An angle-dependent inverse-square term in two dimensions

(a) In polar coordinates in two dimensions, let K = −∇² − 2/r + V(θ)/r² with V = 1 − 2 cos θ − (1/2) cos 2θ − cos 3θ (ħ²/2m = 1). Decide whether K is bounded below among states odd in θ, and if so enclose its lowest energy E₀ there.
(b) As in (a), with V = 1 − 2 cos θ − 2 cos 2θ − cos 3θ.

Bounds are rounded outwards (lower ones down, upper ones up). Gaps and percentages come from the rounded numbers as printed.

(a) Let Λ be the lowest level among states odd in θ of the angular operator H = −d²/dθ² + V. The radial problem has Λ/r², so by Hardy's inequality K is bounded below in this sector if Λ > 0, and not if Λ < 0. Writing ψ = f(θ) sin θ turns H into −Δ + V on f, where Δf = f″ + 2f′ cot θ, with weight sin²θ, and V gains the constant 1. With c = cos θ ∈ [−1, 1] and the constant 1 included, V = −4c³ − c² + c + 5/2.

For real W(θ), integrating ‖f′ + Wf‖² by parts gives H = A†A + U, with A = d/dθ + W and U = V + div W − W², where div W = W′ + 2W cot θ. As A†A ≥ 0, Λ ≥ inf U, and a number lies under U if the difference can be written with no negative term. With W = (kc² + bc + a) sin θ, U = k²c⁶ + 2bkc⁵ + (2ak + b² − k²)c⁴ + (2ab − 2bk + 5k − 4)c³ + (a² − 2ak − b² + 4b − 1)c² + (−2ab + 3a − 2k + 1)c − a² − b + 5/2, and inf U is largest near a = 0.265, b = 0.325 and k = 0.743. For W = (11c²/15 + 3c/10 + 4/15) sin θ,
  div W = 11c³/3 + 6c²/5 − 2c/3 − 3/10 and W² = −121c⁶/225 − 11c⁵/25 + 17c⁴/300 + 7c³/25 + 41c²/100 + 4c/25 + 16/225
  U = 121c⁶/225 + 11c⁵/25 − 17c⁴/300 − 46c³/75 − 21c²/100 + 13c/75 + 479/225
  U − 41/20 = (c + 1/2)²[(121/225)(c² − c/11 − 1/2)² + (11/25)(c − 245/396)² + 53/35640] + (49/10800)(c − 11/14)² ≥ 0
so Λ ≥ 41/20 = 2.05.

Take f = 1 + c/2, so that f′ = −(1/2) sin θ. Averaging over the normalized measure, ⟨cⁿ⁺²⟩/⟨cⁿ⟩ = (n + 1)/(n + 4) and odd moments vanish, so ⟨c²⟩ = 1/4 and ⟨c⁴⟩ = 1/8. Then
  norm = ⟨c²/4 + c + 1⟩ = 1/16 + 1 = 17/16
  kinetic = ⟨−c²/4 + 1/4⟩ = −1/16 + 1/4 = 3/16
  potential = ⟨−c⁵ − 17c⁴/4 − 19c³/4 + 5c²/8 + 7c/2 + 5/2⟩ = −17/32 + 5/32 + 5/2 = 17/8
and Λ ≤ (3/16 + 17/8)/(17/16) = 37/17 < 2.1765.

So K is bounded below in this sector. Its Friedrichs extension has E₀ = −4/(1 + 2√Λ)², which increases with Λ: E₀ ≥ −4/(1 + 2√(41/20))² = −4/(1 + √205/5)² > −0.2680 and E₀ ≤ −4/(1 + 2√(37/17))² < −0.2562.

So −0.2680 ≤ E₀ ≤ −0.2562, a gap of 4.5% of the binding energy. Numerically (uncertified) E₀ ≈ −0.26195. On the same scale the lower bound misses it by 2.3%, and the upper by 2.2%.

(b) With c = cos θ ∈ [−1, 1] and the constant 1 included, V = −4c³ − 4c² + c + 4.

With W = (kc² + bc + a) sin θ, U = k²c⁶ + 2bkc⁵ + (2ak + b² − k²)c⁴ + (2ab − 2bk + 5k − 4)c³ + (a² − 2ak − b² + 4b − 4)c² + (−2ab + 3a − 2k + 1)c − a² − b + 4, and inf U is largest near a = 0.456, b = 1.11 and k = 0.422. For W = (2c²/5 + 29c/25 + 11/25) sin θ,
  div W = 2c³ + 116c²/25 + 13c/25 − 29/25 and W² = −4c⁶/25 − 116c⁵/125 − 961c⁴/625 − 58c³/625 + 188c²/125 + 638c/625 + 121/625
  U = 4c⁶/25 + 116c⁵/125 + 961c⁴/625 − 1192c³/625 − 108c²/125 + 312c/625 + 1654/625
  U − 61/25 = (c + 2/5)²[(c − 7/10)²[(4/25)(c + 16/5)² + 1682/6875] + (2366/6875)(c − 113/130)²] + (1341/78125 − 152c/15625) ≥ 0
so Λ ≥ 61/25 = 2.44.

Take f = 1 + c + c², so that f′ = (−2c − 1) sin θ. Averaging over the normalized measure, ⟨cⁿ⁺²⟩/⟨cⁿ⟩ = (n + 1)/(n + 4) and odd moments vanish, so ⟨c²⟩ = 1/4, ⟨c⁴⟩ = 1/8 and ⟨c⁶⟩ = 5/64. Then
  norm = ⟨c⁴ + 2c³ + 3c² + 2c + 1⟩ = 1/8 + 3/4 + 1 = 15/8
  kinetic = ⟨−4c⁴ − 4c³ + 3c² + 4c + 1⟩ = −1/2 + 3/4 + 1 = 5/4
  potential = ⟨−4c⁷ − 12c⁶ − 19c⁵ − 14c⁴ − c³ + 10c² + 9c + 4⟩ = −15/16 − 7/4 + 5/2 + 4 = 61/16
and Λ ≤ (5/4 + 61/16)/(15/8) = 27/10 = 2.7.

So K is bounded below in this sector. Its Friedrichs extension has E₀ = −4/(1 + 2√Λ)², which increases with Λ: E₀ ≥ −4/(1 + 2√(61/25))² = −4/(1 + 2√61/5)² > −0.2352 and E₀ ≤ −4/(1 + 2√(27/10))² = −4/(1 + 3√30/5)² < −0.2177.

So −0.2352 ≤ E₀ ≤ −0.2177, a gap of 7.8% of the binding energy. Numerically (uncertified) E₀ ≈ −0.22342. On the same scale the lower bound misses it by 5.3%, and the upper by 2.6%.